A wire network of eight cells at flux 1/3 per square

· 1 · ·
2 3 4 5
6 7 8 ·

Equal digits mark the unit squares of one cell, and thin wires follow the cells' outlines. With f = 1/3 flux quanta per square, bound the lowest eigenvalue λ of (−i d/ds − a)², where a is the vector potential along a wire and junctions are Kirchhoff. In a superconductor, λ sets the Little–Parks shift of Tc.

Bounds are rounded outwards (lower ones down, upper ones up). Percentages come from the printed bounds.

From the picture's lower left corner, the junctions are at A(1, 2), B(2, 2), C(3, 2), D(0, 1), E(1, 1), F(2, 1), G(3, 1), H(1, 0), I(2, 0). A ring of length P whose flux is δ from an integer costs at least (2πδ/P)². Share out each wire's kinetic energy among rings:

cells enclosed | wires | P | flux | level | share | share×level ≥
1 | AB AB′ | 4 | 1/3 | π²/36 | 1/2 | 0.137
2 | AD AE DE | 4 | 1/3 | π²/36 | 1/2 | 0.137
4 | BC BF CG FG | 4 | 1/3 | π²/36 | 1/2 | 0.137
5 | CG CG′ | 4 | 1/3 | π²/36 | 1/2 | 0.137
6 | DE DH EH | 4 | 1/3 | π²/36 | 1/2 | 0.137
7 | EF EH FI HI | 4 | 1/3 | π²/36 | 1/2 | 0.137
8 | FG FI GI | 4 | 1/3 | π²/36 | 1/2 | 0.137
1, 3 | AB′ AE BF EF | 6 | 2/3 | π²/81 | 1/2 | 0.060
2, 3, 4, 5, 6, 7, 8 | AB AD BC CG′ DH GI HI | 12 | 7/3 | π²/324 | 1/2 | 0.015

No wire's shares may exceed 1 in all, and each wire collects share×level from every ring through it. The phase θ is for later.

wire | cells beside it | ℓ | θ = 2πf∫x dy | share used | cost per probability
AB | 1, 3 | 1 | 0 | 1 | 0.137 + 0.015 = 0.152
AB′ | 1 | 3 | −2π/3 | 1 | 0.137 + 0.060 = 0.197
AD | 2 | 2 | 0 | 1 | 0.137 + 0.015 = 0.152
AE | 2, 3 | 1 | −2π/3 | 1 | 0.137 + 0.060 = 0.197
BC | 4 | 1 | 0 | 1 | 0.137 + 0.015 = 0.152
BF | 3, 4 | 1 | −4π/3 | 1 | 0.137 + 0.060 = 0.197
CG | 4, 5 | 1 | −2π | 1 | 0.137 + 0.137 = 0.274
CG′ | 5 | 3 | −8π/3 | 1 | 0.137 + 0.015 = 0.152
DE | 2, 6 | 1 | 0 | 1 | 0.137 + 0.137 = 0.274
DH | 6 | 2 | 0 | 1 | 0.137 + 0.015 = 0.152
EF | 3, 7 | 1 | 0 | 1 | 0.137 + 0.060 = 0.197
EH | 6, 7 | 1 | −2π/3 | 1 | 0.137 + 0.137 = 0.274
FG | 4, 8 | 1 | 0 | 1 | 0.137 + 0.137 = 0.274
FI | 7, 8 | 1 | −4π/3 | 1 | 0.137 + 0.137 = 0.274
GI | 8 | 2 | −2π | 1 | 0.137 + 0.015 = 0.152
HI | 7 | 1 | 0 | 1 | 0.137 + 0.015 = 0.152

The cheapest wire bounds the whole, so λ ≥ 0.152, set by AB, AD, BC, CG′, DH, GI and HI. From above, London's trial state has constant modulus. If its phase winds (0, 0, 1, 0, 0, 0, 0, 1) times around the cells, its loop currents 2πj obey Kirchhoff's equations, with lengths as resistances and winding − flux as the source:

4j₁ − j₃ = −1/3
4j₂ − j₃ − j₆ = −1/3
−j₁ − j₂ + 4j₃ − j₄ − j₇ = 1 − 1/3
−j₃ + 4j₄ − j₅ − j₈ = −1/3
−j₄ + 4j₅ = −1/3
−j₂ + 4j₆ − j₇ = −1/3
−j₃ − j₆ + 4j₇ − j₈ = −1/3
−j₄ − j₇ + 4j₈ = 1 − 1/3

Thus j ≈ (−0.0564, −0.0858, 0.1075, −0.0443, −0.0944, −0.1173, −0.0500, 0.1431), and Σj×(right side) ≈ 0.3165. Times 4π², over the total length 23, this gives λ ≤ 0.5433. The windings (0, 0, 0, 1, 0, 0, 1, 0) give the next-lowest value, 0.5495.

Solving on each wire gives an exact count. The levels below k² number Σ⌊kℓ/π⌋ plus the negative pivots of the Hermitian matrix with diagonal Σ cot kℓ and off-diagonals −Σexp(iθ)/sin kℓ.

Here every kℓ is below π, so only the pivots count.

k | pivots, A to I | count
0.6356 | 2.67, 2.90, 1.38, 1.37, 2.28, 3.36, 0.542, 1.75, 0.0041 | 0
0.6357 | 2.67, 2.90, 1.38, 1.37, 2.28, 3.36, 0.539, 1.74, −0.0037 | 1

The count gives 0.40398 ≤ λ ≤ 0.40412. The rings reach 38% of that upper bound, and London's exceeds it by 34%.

The three methods at this and other fields:

flux f | rings' bound, best shares | λ | London's bound | windings
1/20 | 0.0141 | 0.0222 to 0.0223 | 0.0224 | (0, 0, 0, 0, 0, 0, 0, 0)
1/10 | 0.0565 | 0.0876 to 0.0877 | 0.0896 | (0, 0, 0, 0, 0, 0, 0, 0)
1/5 | 0.116 | 0.242 to 0.243 | 0.342 | (0, 0, 1, 0, 0, 0, 0, 0)
3/10 | 0.175 | 0.371 to 0.372 | 0.478 | (0, 0, 1, 0, 0, 0, 0, 0)
1/3 | 0.152 | 0.40398 to 0.40412 | 0.544 | (0, 0, 1, 0, 0, 0, 0, 1)
2/5 | 0.213 | 0.454 to 0.455 | 0.580 | (0, 1, 0, 1, 0, 0, 1, 0)
1/2 | 0.336 | 0.478 to 0.479 | 0.574 | (0, 0, 1, 0, 1, 1, 0, 1)